Exact dimer ground states of a spin-(1, 1, ½) chain with one dimer and a lone spin per cell

Each cell n ∈ ℤ has spins aₙ, bₙ and cₙ of lengths 1, 1 and ½ (ħ = 1), in that order. With Tₙ = aₙ + bₙ,

H = D + λV, D = Σₙ 0.5 Tₙ², V = Σₙ [bₙ·Tₙ₊₁ + cₙ·Tₙ₊₁ + aₙ₊₁·Tₙ].

Singlets on these dimers have energy 0. Bracket the range −λ₋ ≤ λ ≤ λ₊ in which no state is lower.

Bounds are rounded outwards (lower ones down, upper ones up), but values after ≈ are rounded to the nearest. Percentages come from the printed bounds.

If C is a spin, or a sum of spins, outside a dimer of total spin T, and has length at most ℓ, then −r T²/2 ≤ C·T ≤ ℓ T²/2, with r = 1 for ℓ = ½ and ℓ + 1 otherwise, the triplet being the worst case. H ≥ 0 as long as each dimer's term in D pays for its terms in λV.

For λ > 0, the terms of V, grouped by dimer, obey (bₙ₋₁ + cₙ₋₁ + aₙ₊₁)·Tₙ ≥ −(7/2) Tₙ²/2, so λ₊ ≥ 2/7.

Any state with ⟨λV⟩ < 0 wins once |λ| > ⟨D⟩/|⟨V⟩|. Trial states that gained little or nothing are left out. As a product state that repeats every two cells, couple b₁ + c₁ (spin 3/2) with a₂ to total spin ½, pointing down, so that ⟨b₁·a₂⟩ = −5/3, ⟨c₁·a₂⟩ = −5/6, ⟨bᶻ₁⟩ = −5/9, ⟨cᶻ₁⟩ = −5/18 and ⟨aᶻ₂⟩ = 1/3; likewise b₂ + c₂ with a₃, pointing up. Per cell this has ⟨D⟩ = 59/27 and ⟨V⟩ = −128/27, so λ₊ ≤ 59/128 ≈ 0.4609. The best state of a finite run, with singlets and unpolarized lone spins elsewhere, gives λ₊ ≤ 0.4179 on c₁…b₃ (total spin 0), 0.3773 on a₁…b₃ (0) and 0.3676 on c₁…b₄ (½). Matrix-product states of bond dimension χ give λ₊ ≤ 0.8086/2.3432 ≤ 0.3451 (χ = 4), 0.6795/2.0616 ≤ 0.3296 (χ = 8), 0.6524/2.0007 ≤ 0.3261 (χ = 16) and 0.6515/2.0094 ≤ 0.3243 (χ = 32). Sharing each term among its copies in a cluster, equally or optimally, gives these lower bounds on λ₊:

best cluster tried of each length | equal shares | optimized | short of 0.3243 by | time
a₁…b₂ | 0.251 | 0.259 | 20% | 0.04 s
b₁…a₃ | 0.285 | 0.285 | 12% | 0.04 s
b₁…b₃ | 0.260 | 0.290 | 11% | 0.1 s
a₁…b₃ | 0.251 | 0.295 | 9.0% | 0.8 s
b₁…a₄ | 0.303 | 0.305 | 6.0% | 2 s

So 0.305 ≤ λ₊ ≤ 0.3243. The lower bound comes from the row b₁…a₄, and the upper from the state with χ = 32, by separate certificates that are not printed.

For λ < 0, the terms of −V, grouped by dimer, obey −(bₙ₋₁ + cₙ₋₁ + aₙ₊₁)·Tₙ ≥ −(5/2) Tₙ²/2, so λ₋ ≥ 2/5. H is also the sum of the translates of

0.2 T₁² + 0.3 T₂² + λ[b₁·T₂ + c₁·T₂ + a₂·T₁],

which on a₁…b₂ first turns negative at |λ| = 0.4195 for total spin 3/2, 0.4787 for 5/2, 0.5480 for 7/2 and 0.6000 for 9/2 (and no sooner for any other), so λ₋ ≥ 0.419.

As a product state that repeats every cell, point a₁, b₁, c₁ up. Per cell this has ⟨D⟩ = 3 and ⟨V⟩ = 5, so λ₋ ≤ 3/5. Finite runs give λ₋ ≤ 0.5845 on a₁…b₃ (total spin 2) and 0.5606 on c₁…b₄ (5/2). Matrix-product states give λ₋ ≤ 1.0415/2.1212 ≤ 0.491 (χ = 8), 0.6274/1.3404 ≤ 0.4681 (χ = 16) and 0.6079/1.3072 ≤ 0.4651 (χ = 32). Clusters give these lower bounds on λ₋:

best cluster tried of each length | equal shares | optimized | short of 0.4651 by | time
a₁…b₂ | 0.407 | 0.419 | 9.9% | 0.03 s
c₁…b₃ | 0.422 | 0.422 | 9.3% | 0.05 s
b₁…b₃ | 0.375 | 0.424 | 8.8% | 0.09 s
a₁…b₃ | 0.389 | 0.432 | 7.1% | 0.5 s
c₁…b₄ | 0.409 | 0.435 | 6.5% | 4 s

So 0.435 ≤ λ₋ ≤ 0.4651. The lower bound comes from the row c₁…b₄, and the upper from the state with χ = 32, by separate certificates that are not printed.